Certifying the spin gap of a ring of 9 sites in the attractive Hubbard model

The nine sites have one orbital each, and the nine bonds are 1–2–…–9 and 1–9. The Hamiltonian is H = −t Σ hᵢⱼ + U Σ nᵢ↑nᵢ↓, where hᵢⱼ = Σσ (c†ᵢσ cⱼσ + h.c.) hops along a bond. Here t = 1 and U = −4, so energies are in units of t.

For nine electrons in this finite lattice model, E(S) is the lowest energy with total spin S. Which spin lies lowest, and by how much?

Bounds are rounded outwards (lower ones down, upper ones up). Gaps and percentages come from the rounded numbers.

The one-electron levels are −2, −1.532 (twice), −0.347 (twice), 1 (twice) and 1.879 (twice), so nine free electrons leave an open shell, with three in the two orbitals at −0.347. The table has the first four of the five possible spins.

S | multiplets | free electrons | E(S) ≤ (numerical eigenvector)
1/2 | 8,820 | −11.17 | −22.337
3/2 | 5,760 | −9.82 | −19.333
5/2 | 1,215 | −7.29 | −14.366
7/2 | 80 | −3.88 | −7.744

The trial states suggest Δ = E(3/2) − E(1/2) ≈ 3.004, but a positive lower bound on Δ needs a lower bound on E(3/2) above −22.337. We minimize ⟨H⟩ over moments for which ⟨A†B⟩ is a positive semidefinite matrix, and verify the dual solution in interval arithmetic. The sector enters as ⟨A†Z⟩ = 0 for Z = Σnᵢ − 9 and the total Sᶻ − S and S⁺, which annihilate a multiplet's top state. Moments are averaged over the 18 permutations of the sites that preserve H. Rung 0 draws A and B from 1, cᵢσ, nᵢ, nᵢ↑nᵢ↓, cᵢ↑cᵢ↓ and the spins Sᵢ, and each later rung adds a family, all together with adjoints, spin-rotated images and i ↔ j.

rung | added | moments | seconds | E(1/2) ≥ | E(3/2) ≥ | Δ ≥ | Δ ≤
0 | – | 43 and 43 | 0.1 | −27.171 | −21.823 | 0.514 | 7.838
1 | nᵢ↓cᵢ↑ on the 9 sites | 59 and 59 | 0.1 | −23.444 | −20.389 | 1.948 | 4.111
2 | c†ⱼ↓cᵢ↑cᵢ↓ on the 9 bonds | 110 and 110 | 0.2 | −23.271 | −20.129 | 2.208 | 3.938
3 | nᵢcⱼ↑ on the 9 bonds | 185 and 185 | 0.4 | −22.915 | −19.747 | 2.590 | 3.582
4 | c†c and cc on all 36 pairs (the D, Q and G conditions) | 464 and 464 | 4.7 | −22.796 | −19.605 | 2.732 | 3.463
5 | c†ₖ↓cᵢ↑cᵢ↓ on the 9 pairs i, k two bonds apart | 544 and 544 | 5.8 | −22.739 | −19.577 | 2.760 | 3.406
6 | nᵢcₖ↑ on the 9 pairs i, k two bonds apart | 645 and 645 | 5.3 | −22.714 | −19.566 | 2.771 | 3.381
7 | Sᶻᵢcⱼ↑ + S⁻ᵢcⱼ↓ on the 9 bonds | 777 and 777 | 8.3 | −22.634 | −19.541 | 2.796 | 3.301
8 | the spin-½ parts of c†cc, one factor per site, on the 9 connected triples | 1276 and 1276 | 21 | −22.564 | −19.499 | 2.838 | 3.231

Rung 0 is the first to prove Δ > 0, and the last bracket is 13% as wide as the expected gap. For the other spins, rung 0 without the condition on S⁺ gives E(S) ≥ −15.291 for all S ≥ 5/2. So the ground state is a doublet, and these bounds put every other spin at least 2.838 higher. The differences of each rung's two lower bounds, 3.055, 3.142, 3.168, 3.191, 3.162, 3.148, 3.093 and 3.065 from rung 1 on, are only estimates. At rung 8, a rotation-invariant mixture with only ⟨S²⟩ ≥ 15/4 has 603 moments and gives E(3/2) ≥ −21.357, a loss of 1.858. Keeping Sᶻ = 3/2 but dropping the condition on S⁺ gives −19.499, with no loss at these digits.

Some uncertified moments at rung 8, beside the symmetry-averaged trial states', are:

moment | S = 1/2, optimum | S = 1/2, trial | S = 3/2, optimum | S = 3/2, trial
⟨Sᶻ₁⟩ | 0.056 | 0.056 | 0.167 | 0.167
⟨h₁₂⟩ | 1.015 | 1.024 | 0.964 | 0.972
electrons per orbital at −2.000 | 1.834 | 1.851 | 1.891 | 1.898
electrons per orbital at −1.532 | 1.828 | 1.817 | 1.844 | 1.875
electrons per orbital at −0.347 | 1.364 | 1.385 | 1.066 | 1.021
electrons per orbital at 1.000 | 0.224 | 0.219 | 0.529 | 0.546
electrons per orbital at 1.879 | 0.167 | 0.154 | 0.116 | 0.109

For other values of U the first rungs give these lower bounds on Δ.

U | E(1/2) ≤ | E(3/2) ≤ | difference | rung 1 | rung 2 | rung 3 | rung 4 | rung 5 | rung 6 | rung 7 | rung 8
−8 | −36.511 | −30.412 | 6.099 | 4.495 | 4.864 | 5.464 | 5.575 | 5.629 | 5.647 | 5.690 | 5.755
−2 | −16.216 | −14.259 | 1.957 | 1.401 | 1.540 | 1.744 | 1.864 | 1.876 | 1.879 | 1.889 | 1.905
1 | −9.108 | −7.959 | 1.149 | 0.900 | 0.946 | 0.995 | 1.113 | 1.117 | 1.117 | 1.123 | 1.130
2 | −7.391 | −6.411 | 0.980 | 0.433 | 0.518 | 0.610 | 0.848 | 0.856 | 0.856 | 0.879 | 0.907
4 | −5.016 | −4.317 | 0.699 | −0.120 | −0.004 | 0.171 | 0.408 | 0.415 | 0.417 | 0.480 | 0.511
8 | −2.859 | −2.454 | 0.405 | −0.262 | −0.184 | −0.005 | 0.116 | 0.119 | 0.119 | 0.174 | 0.202
16 | −1.489 | −1.277 | 0.212 | −0.122 | −0.098 | −0.004 | 0.032 | 0.032 | 0.032 | 0.059 | 0.070